Three proposed lower bounds for one electron and charges 1 and 3/4 at R = 0.6

In atomic units and in the continuum, h = −∇²/2 − 1/r₁ − 3/(4r₂), with the centres fixed 0.6 apart. E is its lowest level.
Test these claims.
(a) By Teller's theorem the total energy, with the repulsion (3/4)/0.6, is at least that of the separated parts, so E ≥ −1/2 − (3/4)/0.6.
(b) Give the centres 1/2 and 1/2 of the kinetic energy: E ≥ −(1/2)/(1/2) − (9/32)/(1/2).
(c) The first atom has at least −1/2, and by Newton's theorem its cloud feels at most (3/4)/0.6 from the other centre, so E ≥ −1/2 − (3/4)/0.6.

Final and intermediate bounds are rounded outwards (lower ones down, upper ones up), with their coefficients and those of P rounded in the safe direction. Gaps come from the printed bounds.

1. A bound that holds. Put ξ = (r₁ + r₂)/0.6, η = (r₂ − r₁)/0.6, x = (1 − η)/2 and ψ = (ξ + c)^σ·e^(βη − pξ)P(x), with σ = 1.05/(2p) − 1. Then hψ/ψ + 2p²/0.6² = (GP/P − f)/(2r₁r₂), where y = 1/(ξ + c),
f = σ[2pc + σ + 1 − 2(p(c² − 1) + cσ)y + (σ − 1)(c² − 1)y²] and GP = x(1 − x)(4(p² − β²)P + 4βP′ − P″) + (1 − 2x)((2β − 0.15)P − P′).
By Barta's inequality, P > 0 and GP ≥ P·max f prove that h is at least −2p²/R², with R the distance between the centres. P comes from the power series, and a polynomial is nonnegative on [0, 1] if its coefficients' running sums are.
At p = 0.491, σ = 1.05/0.982 − 1 ≈ 0.069246, and c = 0.95 gives f ≤ 0.1387 − 0.0024y + 0.0063y² ≤ 0.1392 for 0 < y ≤ 1/1.95.
With β = 0.1, P = 1 − 0.09x + 0.15x² has GP − 0.1392P = 0.0008 + 0.016352x + 0.04410684x² + 0.08683776x³ − 0.1386486x⁴, with running sums 0.0008, 0.017152, 0.06125884, 0.1480966, 0.009448.
So E ≥ −2·0.491²/0.6² ≥ −1.3394.

2. A trial state. Take e^(−0.47ξ)Y with Y = 1 + 0.08η + 0.04η². The volume element is (ξ² − η²)dξ dη. So for charges Z₁ and Z₂ and a decay rate w in ξ, ⟨h⟩ = 2⟨w²(ξ² − 1) + (1 − η²)Y′²/Y² − R(Z₁ + Z₂)ξ − R(Z₁ − Z₂)η⟩/(R²⟨ξ² − η²⟩), with separate averages over ξ and η. The weight e^(−0.94ξ) on ξ > 1 gives ⟨ξ⟩ = 97/47 and ⟨ξ²⟩ = 11909/2209. Also
Y² = 1 + 0.16η + 0.0864η² + 0.0064η³ + 0.0016η⁴ and (1 − η²)Y′² = 0.0064 + 0.0128η − 0.0128η³ − 0.0064η⁴.
The weight Y² has mean 1.02912 on |η| < 1, and gives ⟨η⟩ = 32/603, ⟨η²⟩ = 1439/4221 and ⟨(1 − η²)Y′²/Y²⟩ = 1/201. So
⟨h⟩ ≈ 2(0.47²·4.39113 + 0.00497512 − 1.05·2.06383 − 0.15·0.0530680)/(0.6²(5.39113 − 0.340914)), and ⟨h⟩ ≤ −1.3200.

3. The claims.
(a) comes to −1.75. That's true, as E ≥ −1.3394, but the argument fails. Teller's theorem is about the Thomas–Fermi functional, not the Schrödinger equation.
(b) comes to −1.5625, and is sound. The best share for the first is 4/7, which gives −49/32.
(c) comes to −1.75. That's true, as E ≥ −1.3394, but the argument fails. Newton's theorem needs a spherical cloud, and the electron can move towards the other centre.

Result: −1.3394 ≤ E ≤ −1.32. Relative to the trial state's total binding, 1.32, the gaps are 1.5% (local energy) and 18.4% (claim (b)).